Barta's bound for the Heisenberg model on a 10-site fragment of the body-centred cubic lattice

For 10 spins 1/2, H = Σ Sᵢ·Sⱼ over 13 bonds: 1–2, 1–3, 2–6, 2–7, 3–6, 3–7, 3–8, 4–8, 4–9, 5–8, 5–9, 8–10, 9–10. Bound the lowest energy E with total Sᶻ = 0, and the step from E to the lowest energy with Sᶻ = 1.

Bounds are rounded outwards (lower ones down, upper ones up) unless marked “about”. Errors and the step's range come from the printed bounds.

Rotating the sublattice {1,6,7,8,9} by π about z (Marshall) makes every exchange element −1/2, so E ≥ min Hψ/ψ for any ψ > 0 on the 252 configurations with 5 spins down. By Lieb–Mattis the ground state has spin (5 − 5)/2 = 0, so E is its energy. If a counts antiparallel bonds, ψ = 1 has Hψ/ψ = 3.25 − a. As a is at most 13 and averages 13×2×5×5/(10×9) = 65/9, −9.75 ≤ E ≤ −3.972.

Take ψ = tᵃ with t = 1.32. Exchanging an antiparallel bond's spins adds −½t^(the change in a) to the diagonal energy. The worst configuration at each a:
a | configurations | down spins of the worst | Hψ/ψ
13 | 2 | {1,6,7,8,9} | −3.25 − ½(6t⁻³ + 6t⁻⁴ + t⁻⁶) ≥ −5.638
10 | 24 | {1,4,6,7,8} | −1.75 − ½(t³ + 2 + 3t⁻³ + 4t⁻⁴) ≥ −5.211
9 | 30 | {2,3,4,5,8} | −1.25 − ½(t⁴ + 2t + 3t⁻² + 3t⁻³) ≥ −5.602
8 | 36 | {1,3,4,5,6} | −0.75 − ½(t² + 2t + 1 + 2t⁻¹ + 2t⁻²) ≥ −4.773
7 | 76 | {1,2,4,5,8} | −0.25 − ½(3t² + 4t) ≥ −5.504
6 | 52 | {1,3,4,5,8} | 0.25 − ½(t⁴ + t³ + 2t² + 2t) ≥ −5.481
5 | 30 | {1,2,3,4,6} | 0.75 − ½(t² + 2t + 2) ≥ −2.442
1 | 2 | {1,2,3,6,7} | 2.75 − ½(t⁶) ≥ 0.105
So E ≥ −5.638. Raising t worsens the row a = 9, and lowering it a = 13. Numerically, those values of a hold 18% and 28% of the true state's weight.

For comparison, H is the sum of the stars of 2, 3 and 4 bonds around {1,6,7,8,9}, with the minima −(2 + 2)/4, −(3 + 2)/4 and −(4 + 2)/4, so E ≥ −3×1 − 1.25 − 1.5 = −5.75.

The eigenvector certifies −5.14922 ≤ E ≤ −5.14921. Barta's and Rayleigh's bounds, each optimized, with parameters counted after symmetry and errors relative to that upper end:
  tᵃ (1 parameter): −5.613 (9.0%) and −5.001 (2.9%)
  a factor per bond (3 parameters): −5.545 (7.7%) and −5.018 (2.5%)
  + pairs at distance 2 (6 parameters): −5.217 (1.3%) and −5.135 (0.28%)
  + all pairs (7 parameters): −5.202 (1.0%) and −5.135 (0.28%)
Rayleigh's best t is about 1.418, and at its unrounded value Barta's bound is about −6.6.

With 4 spins down, such functions give [−5.112, −5.04521]. So by them alone the singlet–triplet gap lies between −5.112 + 5.135 = 0.023 and −5.04521 + 5.202 = 0.15679. That sector's eigenvector certifies [−5.04584, −5.04583], and the two eigenvectors narrow the difference to [0.10337, 0.10339].